Boundary terms in a cluster bound for the spinless t–V model on the dimerized chain at n = 1/4

Spinless fermions move on an infinite one-dimensional lattice with sites A and B in each cell. Each cell's bonds, with the far end's cell offset in brackets, are of two types:
  α (strong): A–B, with t = 1, V = 2
  β (weak): B–A(1), with t = 0.8, V = 1.6
Each site has two bonds.

  H = Σ_bonds [−t T_ij + V n_i n_j],

with T_ij = c†_i c_j + h.c. and n_i = c†_i c_i. There are n = 1/4 fermions per site, or 1/2 per cell, and e is the ground-state energy per site.

Take the cluster A0 B0 A1 B1 A2 B2 A3 B3, with sites numbered 1 to 8 in that order. Sites are named by position, so B1 is site B of cell 1. Which equalities between the means of equivalent operators raise its lower bound on e most, starting from equal weights?

Bounds are rounded outwards (lower ones down, upper ones up). Gaps and percentages come from the printed numbers.

Averaging a ground state over the lattice's symmetries keeps its energy and gives equivalent terms equal means. All sites are equivalent. So if a cluster operator h has the same total coefficient, for each type of term, as one cell of H − μ Σ n_i, then 2e − 0.5μ = ⟨h⟩, which is at least the lowest level λ of h over all sectors of particle number. Each bound has its own best μ, and a cluster's means refer to a mixture of the lowest states of h with the right density. The cluster has the bonds α 12 34 56 78, β 23 45 67. Equal weights give
  h = −0.25(T_12 + T_34 + T_56 + T_78) − (4/15)(T_23 + T_45 + T_67) + 0.5(n_1 n_2 + n_3 n_4 + n_5 n_6 + n_7 n_8) + (8/15)(n_2 n_3 + n_4 n_5 + n_6 n_7) − μ[0.25(n_1 + n_2 + n_3 + n_4 + n_5 + n_6 + n_7 + n_8)],
and e ≥ −0.4310 at μ ≈ −0.68. The largest sector has 70 states. Some of the means that should agree are (uncertified)
  T_12 0.422, T_34 0.457;
  T_23 0.666, T_45 0.288;
  n_1 0.131, n_2 0.343, n_3 0.334, n_4 0.192.

Upper bounds come from trial states. Uncorrelated sites, filled at random, have energy 0.1125. A Hartree–Fock state in a doubled cell (densities that differ by up to 0.13 on equivalent sites) gives e ≤ −0.3852. A matrix-product state of bond dimension 16 gives e ≤ −0.3924. A gap is the distance from a lower bound to −0.3924, relative to the energy 0.1125 + 0.3924 = 0.5049 gained over the uncorrelated sites.

If operators F and G are equivalent in the lattice, a multiple of F − G may be added to h, and the best one forces ⟨F⟩ = ⟨G⟩. Below, operators are averaged over the permutations generated by (1 8)(2 7)(3 6)(4 5). For the five types of operator whose means disagree most, among simple ones on up to three orbitals, imposing just the most violated relation gives
  T_23 − T_45, with mean 0.378: e ≥ −0.4221;
  T_14 − T_36, with mean 0.231: e ≥ −0.4231;
  n_2 − n_1, with mean 0.212: e ≥ −0.4158;
  T_24 − T_35, with mean 0.212: e ≥ −0.4238;
  n_3 T_67 − n_1 T_45, with mean 0.196: e ≥ −0.4164.
Each step below makes such trials and keeps the best, reoptimizing all coefficients. An arrow is a translation, and ~ another symmetry.
step | F | G | their sites | ⟨F⟩, ⟨G⟩ before | both after | lower bound | its rise as a share of the starting gap
1 | n_2 | n_1 | B0 ~ A0 | 0.343, 0.131 | 0.245 | −0.4158 | 39%
2 | T_13 | T_35 | A0 A1 → A1 A2 | 0.502, 0.253 | 0.360 | −0.4083 | 19%
3 | T_15 | T_26 | A0 A2 ~ B0 B2 | 0.021, −0.060 | −0.029 | −0.4067 | 4.1%
4 | T_34 | T_12 | A1 B1 → A0 B0 | 0.491, 0.434 | 0.466 | −0.4061 | 1.6%
5 | n_4 T_38 | n_2 T_16 | B1 A1 B3 → B0 A0 B2 | −0.026, −0.029 | −0.027 | −0.4060 | 0.3%

Steps 2, 3 and 5 bring in operators that h did not contain. Rounded to three decimals, the final certificate, at μ = −1.09, adds to h
  0.218(n_2 − n_1) + 0.102(T_13 − T_35) + 0.108(T_15 − T_26) + 0.047(T_34 − T_12) + 0.061(n_4 T_38 − n_2 T_16).
With 0, 1, 2, … fermions the lowest levels are about 0.00, −0.228, −0.267, −0.265, 0.09, 0.88, 2.29, 4.00, 5.78. The proved minimum gives e ≥ [−0.2670 − 1.09 × 0.5]/2 = −0.4060.

Optimizing the weights of H's terms imposes 7 relations and gives −0.4060. Whole families add next to nothing to that. The trials were of T_ij, n_i n_j, n_k T_ij and n_k n_i n_j, alone and in combination.

The gap 0.0136 of the best bound splits among the terms of H by the difference of their uncertified means:
term | coefficient per site | mean in the bound | in the best trial state | part of the gap
T_ij on α bonds | −0.5 | 0.4657 | 0.4558 | 0.0050
n_i n_j on α bonds | 1 | 0.0026 | 0.0033 | 0.0007
T_ij on β bonds | −0.4 | 0.4487 | 0.4321 | 0.0066
n_i n_j on β bonds | 0.8 | 0.0047 | 0.0062 | 0.0012
These approximate parts add up to 0.0135.

Result: −0.4060 ≤ e ≤ −0.3924, a gap of 2.7%. The lower bound comes from step 5, as worked above. The best mean-field energy found, −0.3852, is too high by 0.0072 to 0.0208.